The lowest band of an electron near a hard edge in a reversing magnetic field

H = −∂²/∂x² + (−i∂/∂y − A(x))² + V(x) acts in the continuum half-plane, with ψ = 0 at x = 0. The field B = A′ is −2 for 0 < x < 2, −0.5 for 2 < x < 3.5 and 1 for x > 3.5, and A(0) = 0. V is 0.5 for 2 < x < 3.5, and otherwise 0. Enclose E, the bottom of the spectrum.

Bounds are rounded outwards (lower ones down, upper ones up), and the parabolas' minima are rounded down. Gaps come from the printed numbers.

Here A = −2x, −½x − 3 and x − 8.25 in turn. For ψ = e^(iky)f(x), the potential for f is (A − k)² + V, with lowest level E(k). The commutator of the two velocities gives H ≥ −B + V ≥ −1. Keeping some kinetic energy, H ≥ −0.9375∂²/∂x² + 0.25B + V, a potential with steps −0.5, 0.375 and 0.25 whose spectrum starts above 0.249.

From above, take f = −6 + 7x − x² on 1 < x < 6, and 0 elsewhere.
x | ∫f² | ∫f′² | ∫Af² | ∫A²f²
1 to 2 | 181/30 | 49/3 | −209/10 | 2568/35
2 to 3.5 | 921/20 | 9/2 | −260769/1280 | ≈903.242
3.5 to 6 | 625/12 | 125/6 | −79375/384 | 4489375/5376
The best k is ⟨A⟩ ≈ −4.14078, with energy 0.4000 + 17.3922 − 17.1461 + 0.2210 (the last from V), so E ≤ 0.868.

Outside −7.25 ≤ k ≤ 2.5, |A − k| ≥ 2.5 for 0 ≤ x ≤ 3.5. Any zero of A − k then has 2.5 magnetic lengths of uniform field on each side. Cut out with Neumann ends, that oscillator starts above 0.98|B|, and the potential is higher everywhere else, so E(k) ≥ 0.98. In between, E(k) − k² is a minimum of functions linear in k, so it's concave and lies above its chords. Fine step potentials bound E(k) at each node:
k | E(k) ≥ | parabola below E back to the last node (rounded) | its minimum
−7.25 | 9.040 | – | –
−4.6 | 0.926 | k² + 8.7881k + 20.1913 | 0.926 at −4.6
−4 | 0.782 | k² + 8.3600k + 18.2220 | 0.749 at −4.18
−3.7 | 0.851 | k² + 7.9300k + 16.5020 | 0.780 at −3.97
−3.1 | 0.980 | k² + 7.0150k + 13.1165 | 0.813 at −3.51
−2.6 | 0.998 | k² + 5.7360k + 9.1516 | 0.926 at −2.87
−2 | 0.999 | k² + 4.6017k + 6.2023 | 0.908 at −2.30
−1.5 | 0.999 | k² + 3.5000k + 3.9990 | 0.936 at −1.75
−1 | 0.999 | k² + 2.5000k + 2.4990 | 0.936 at −1.25
−0.5 | 0.999 | k² + 1.5000k + 1.4990 | 0.936 at −0.75
0 | 0.999 | k² + 0.5000k + 0.9990 | 0.936 at −0.25
0.6 | 0.999 | k² − 0.6000k + 0.9990 | 0.909 at 0.30
1.2 | 0.999 | k² − 1.8000k + 1.7190 | 0.909 at 0.90
1.8 | 0.999 | k² − 3.0000k + 3.1590 | 0.909 at 1.50
2.5 | 0.999 | k² − 4.3000k + 5.4990 | 0.876 at 2.15
The weakest stretch, −4.6 to −4, gives E ≥ 0.749.

Finite elements at k = −4.122 give E ≤ 0.774482. Adding nodes where the bound is weakest, with each E(k) bounded to five places:
nodes | weakest k | lower | gap/max abs(B) | seconds
2 | −1.96 | −19 | 9.9 | 0.6
4 | −3.86 | −2.5 | 1.6 | 0.9
7 | −1.00 | −0.01 | 0.39 | 1
11 | −3.66 | 0.66 | 0.057 | 2
16 | −4.11 | 0.7701 | 0.0022 | 3
20 | −4.12 | 0.774418 | 3.2e-5 | 3
With 20 nodes, the parabolas stay above the unrounded upper bound outside [−4.14, −4.11], so any minimizing k lies there.

At k = −4.122, ⟨x⟩ ≈ 3.60, ⟨(A − k)²⟩ ≈ 0.270 and E″ ≈ 1.1, and the regions hold 0.0514, 0.3847 and 0.5639 of the state (uncertified). The band dips at least 0.225 below the bulk Landau level 1.